Staging in an intercalation compound, with V₂, V₃, V₄, V₅, V₆ and μ

Each gallery of an infinite layered host is empty or full, n = 0 or 1, and full galleries must be at least 2 apart. The energy is the sum over i of w = V₂nᵢ₋₂nᵢ + V₃nᵢ₋₃nᵢ + V₄nᵢ₋₄nᵢ + V₅nᵢ₋₅nᵢ + V₆nᵢ₋₆nᵢ − μnᵢ. Bound the least energy per gallery, E₀, over all sequences, for (V₂, V₃, V₄, V₅, V₆, μ) = (1, 3, 3, 2, 1, 5), (7, −7, 4, 3, 1, 1) and (−2, 1, −1, 2, −1, 6).

A sequence is a walk v → v′ on 21 states, the last six symbols, and w(x) is the cost of appending x, with × if that is forbidden. For any function u, u(v′) − u(v) telescopes, so E₀ ≥ min [w + u(v′) − u(v)] over all steps. Any cycle's mean cost is an upper bound, and the best u reaches the minimum mean cycle.

For (1, 3, 3, 2, 1, 5), no step is cheaper than appending 1 to 000000, so E₀ ≥ −5.

v | w(0) | w(1)
000000 | 0 | −5
000001 | 0 | ×
000010 | 0 | −4
000100 | 0 | −2
000101 | 0 | ×
001000 | 0 | −2
001001 | 0 | ×
001010 | 0 | −1
010000 | 0 | −3
010001 | 0 | ×
010010 | 0 | −2
010100 | 0 | 0
010101 | 0 | ×
100000 | 0 | −4
100001 | 0 | ×
100010 | 0 | −3
100100 | 0 | −1
100101 | 0 | ×
101000 | 0 | −1
101001 | 0 | ×
101010 | 0 | 0

Write the state as abdegm. A linear program finds the best polynomial u of each degree.
Karp's algorithm finds the cycle (0000101), which gives E₀ ≤ −1. Gaps are relative to the full range of the energy per gallery, from the minimum to the maximum mean cycle, 1.
Degree 1, 6 coefficients: u = (2d + 4e + 7g + 10m)/3 gives E₀ ≥ −5/3, a gap of 67%.
Degree 2, 16 coefficients: u = a + 2b + 2d + 2e + 3g + 4m − 2ag − am − 3bg − 3bm − 3dm gives E₀ ≥ −1. Then no excess Δ = w + u(v′) − u(v) + 1 is negative:

v | u | Δ(0) | Δ(1)
000000 | 0 | 1 | 0
000001 | 4 | 0 | ×
000010 | 3 | 0 | 0
000100 | 2 | 1 | 0
000101 | 6 | 0 | ×
001000 | 2 | 1 | 0
001001 | 3 | 0 | ×
001010 | 5 | 0 | 0
010000 | 2 | 0 | 0
010001 | 3 | 0 | ×
010010 | 2 | 2 | 3
010100 | 4 | 0 | 0
010101 | 5 | 0 | ×
100000 | 1 | 0 | 0
100001 | 4 | 0 | ×
100010 | 2 | 1 | 2
100100 | 3 | 0 | 0
100101 | 6 | 0 | ×
101000 | 3 | 0 | 0
101001 | 3 | 0 | ×
101010 | 4 | 1 | 2

Δ vanishes along 000101 → 001010 → 010100 → 101000 → 010000 → 100001 → 000010 → 000101, which repeats (0000101), with spacings 5 and 2, so E₀ = (V₂ + V₅ − 2μ)/7 = −1. Other cycles, such as (00000101) and (000000101), have no excess either. In all, 12 steps on 10 states lie on such cycles. The largest eigenvalue of their adjacency matrix is the root 1.1481 of x⁷ − x⁵ + x³ − x − 1, whose logarithm, 0.138, is the residual entropy per gallery. Now vary μ alone. As E₀ is concave, certificates at the crossings and limits (not shown) prove the whole table.

a ground state | E₀ | range
(0) | 0 | μ ≤ 0
(0000001) | −μ/7 | 0 ≤ μ ≤ 7/5
(000000101) | (1 − 2μ)/9 | 7/5 ≤ μ ≤ 5
(0000101) | (3 − 2μ)/7 | 5 ≤ μ ≤ 22/3
(000010101) | (7 − 3μ)/9 | 22/3 ≤ μ ≤ 59/6
(0010101) | (12 − 3μ)/7 | 59/6 ≤ μ ≤ 11
(01) | (5 − μ)/2 | μ ≥ 11

For (7, −7, 4, 3, 1, 1), no step is cheaper than appending 1 to 000100, so E₀ ≥ −7 − 1 = −8.

v | w(0) | w(1)
000000 | 0 | −1
000001 | 0 | ×
000010 | 0 | 6
000100 | 0 | −8
000101 | 0 | ×
001000 | 0 | 3
001001 | 0 | ×
001010 | 0 | 10
010000 | 0 | 2
010001 | 0 | ×
010010 | 0 | 9
010100 | 0 | −5
010101 | 0 | ×
100000 | 0 | 0
100001 | 0 | ×
100010 | 0 | 7
100100 | 0 | −7
100101 | 0 | ×
101000 | 0 | 4
101001 | 0 | ×
101010 | 0 | 11

Karp's algorithm finds the cycle (001), which gives E₀ ≤ −7/3. Gaps are relative to the full range, 47/6.
Degree 1, 6 coefficients: u = (8b + 16d)/3 gives E₀ ≥ −8/3, a gap of 4.3%.
Degree 2, 16 coefficients: u = (3a + 6b + 9d − 8e − 4g − 6ad)/3 gives E₀ ≥ −7/3. Then no excess Δ = w + u(v′) − u(v) + 7/3 is negative:

v | u | Δ(0) | Δ(1)
000000 | 0 | 7/3 | 4/3
000001 | 0 | 1 | ×
000010 | −4/3 | 1 | 7
000100 | −8/3 | 8 | 0
000101 | −8/3 | 20/3 | ×
001000 | 3 | 4/3 | 13/3
001001 | 3 | 0 | ×
001010 | 5/3 | 0 | 10
010000 | 2 | 4/3 | 10/3
010001 | 2 | 0 | ×
010010 | 2/3 | 0 | 9
010100 | −2/3 | 5 | 0
010101 | −2/3 | 11/3 | ×
100000 | 1 | 4/3 | 4/3
100001 | 1 | 0 | ×
100010 | −1/3 | 0 | 7
100100 | −5/3 | 7 | 0
100101 | −5/3 | 17/3 | ×
101000 | 2 | 7/3 | 19/3
101001 | 2 | 1 | ×
101010 | 2/3 | 1 | 12

Δ vanishes along 001001 → 010010 → 100100 → 001001, which repeats (001), which is stage 3, so E₀ = (V₃ + V₆ − μ)/3 = −7/3. No other cycle ties. A cheapest fault, …(001) 0001001 (001)…, pays 7 on 100100 → 001000 and 13/3 on 001000 → 010001, or 34/3 in all. Now vary μ alone.

a ground state | E₀ | range
(0) | 0 | μ ≤ −6
(001) | (−6 − μ)/3 | −6 ≤ μ ≤ 93/2
(0010101) | (17 − 3μ)/7 | 93/2 ≤ μ ≤ 50
(01) | (12 − μ)/2 | μ ≥ 50

For (−2, 1, −1, 2, −1, 6), no step is cheaper than appending 1 to 101010, so E₀ ≥ −2 − 1 − 1 − 6 = −10.

v | w(0) | w(1)
000000 | 0 | −6
000001 | 0 | ×
000010 | 0 | −8
000100 | 0 | −5
000101 | 0 | ×
001000 | 0 | −7
001001 | 0 | ×
001010 | 0 | −9
010000 | 0 | −4
010001 | 0 | ×
010010 | 0 | −6
010100 | 0 | −3
010101 | 0 | ×
100000 | 0 | −7
100001 | 0 | ×
100010 | 0 | −9
100100 | 0 | −6
100101 | 0 | ×
101000 | 0 | −8
101001 | 0 | ×
101010 | 0 | −10

Degree 1, 6 coefficients: u = 5m gives E₀ ≥ −5. Then no excess Δ = w + u(v′) − u(v) + 5 is negative:

v | u | Δ(0) | Δ(1)
000000 | 0 | 5 | 4
000001 | 5 | 0 | ×
000010 | 0 | 5 | 2
000100 | 0 | 5 | 5
000101 | 5 | 0 | ×
001000 | 0 | 5 | 3
001001 | 5 | 0 | ×
001010 | 0 | 5 | 1
010000 | 0 | 5 | 6
010001 | 5 | 0 | ×
010010 | 0 | 5 | 4
010100 | 0 | 5 | 7
010101 | 5 | 0 | ×
100000 | 0 | 5 | 3
100001 | 5 | 0 | ×
100010 | 0 | 5 | 1
100100 | 0 | 5 | 4
100101 | 5 | 0 | ×
101000 | 0 | 5 | 2
101001 | 5 | 0 | ×
101010 | 0 | 5 | 0

Δ vanishes along 010101 → 101010 → 010101, which repeats (01), which is stage 2, so E₀ = (V₂ + V₄ + V₆ − μ)/2 = −5. No other cycle ties. A cheapest fault, …(01) 00010101 (01)…, pays 5 on 101010 → 010100, 5 on 010100 → 101000, 2 on 101000 → 010001, 1 on 100010 → 000101 and 1 on 001010 → 010101, or 14 in all. Now vary μ alone.

a ground state | E₀ | range
(0) | 0 | μ ≤ −4
(01) | (−4 − μ)/2 | μ ≥ −4